An interlayer exciton

The carriers' planes are d = 5 apart, so v = 1/√(r² + 25). In excitonic units the relative motion in the continuum plane has H = −½∇² + V, with V = −v. Enclose E, the second level with angular momentum m = 0.

Bounds are rounded outwards (lower ones down, upper ones up), and coefficients so as to lower each tangent and raise the parabola. Gaps and percentages come from the printed numbers.

Near 0, v ≈ 0.2 − 0.004r², and far out v ≈ 1/r − 12.5/r³. Since V ≥ −1/r, the Coulomb level with one node, n = 3/2, gives E ≥ −1²/(2·1.5²) = −2/9. V is convex in 1/r, so it lies above its tangent at r = 5.5, −0.0609 − 0.4052/r. Hence E ≥ −0.0609 − 0.4052²/(2·1.5²) ≥ −0.0974. V is concave in r², so it lies below the parabola −0.1096 + 0.0002276r² that touches at r = 12. Its frequency is ω = √0.0004552, so E ≤ −0.1096 + 3ω ≤ −0.0455.

Some values, each from the unrounded v:
r | r·v | V | tangent | parabola
0.3 | 0.0599 | −0.200 | −1.41 | −0.110
1 | 0.196 | −0.196 | −0.466 | −0.109
3 | 0.514 | −0.171 | −0.196 | −0.108
5 | 0.707 | −0.141 | −0.142 | −0.104
8 | 0.848 | −0.106 | −0.112 | −0.0950
10 | 0.894 | −0.0894 | −0.101 | −0.0868
20 | 0.970 | −0.0485 | −0.0812 | −0.0186
30 | 0.986 | −0.0329 | −0.0744 | 0.0952
50 | 0.995 | −0.0199 | −0.0690 | 0.459

Temple's E ≥ ⟨H⟩ − variance/(ρ − ⟨H⟩) needs a floor ρ under all but two levels of m = 0. The tangent at r = 9, with n = 5/2, gives −0.023 − 0.668²/(2·2.5²) ≥ −0.0587. Counting nodes in a staircase below V gives ρ = −0.0359.

Lehmann's and Ritz's bounds from (1 + αr)exp(−αr), with a geometric sequence of α chosen afresh in each row. The moments (uncertified) are Ritz's, and the variance is that of the mixture with the highest Temple bound. Gaps are relative to the binding at the best upper bound.
functions | first α | ratio | ⟨r⟩ | ⟨v⟩ | variance | lower | upper | gap/binding | seconds, given the α
2 | 0.2 | 1.3 | 14.6 | 0.0743 | 1.3e-4 | −0.0645 | −0.0589 | 0.089 | 0.03
3 | 0.28 | 1.3 | 11.4 | 0.0903 | 7.2e-6 | −0.06298 | −0.06273 | 0.0040 | 0.04
4 | 0.3 | 1.3 | 11.0 | 0.0927 | 1.1e-6 | −0.062911 | −0.062887 | 3.8e-4 | 0.04
6 | 0.3 | 1.2 | 10.9 | 0.0931 | 9.5e-8 | −0.06289633 | −0.06289577 | 8.9e-6 | 0.06
9 | 0.3 | 1.2 | 10.9 | 0.0931 | 7.4e-9 | −0.062896085 | −0.062896060 | 4.0e-7 | 0.08

So −0.062896085 ≤ E ≤ −0.062896060. Half of the variance comes from r < 9.0 with two functions, and from r < 23 with 9. Relative to the binding energy, the earlier lower bounds fall short of the best upper one by 253% (Coulomb) and 55% (tangent).

Varying d:
d | tangent | parabola | lower | upper
1.75 | −0.1645 | −0.0535 | −0.100306 | −0.100305
3.5 | −0.12 | −0.0493 | −0.075010 | −0.075009
5 | −0.0974 | −0.0455 | −0.062897 | −0.062896
7 | −0.0782 | −0.041 | −0.052366 | −0.052365
14 | −0.04707 | −0.0299 | −0.034118 | −0.034117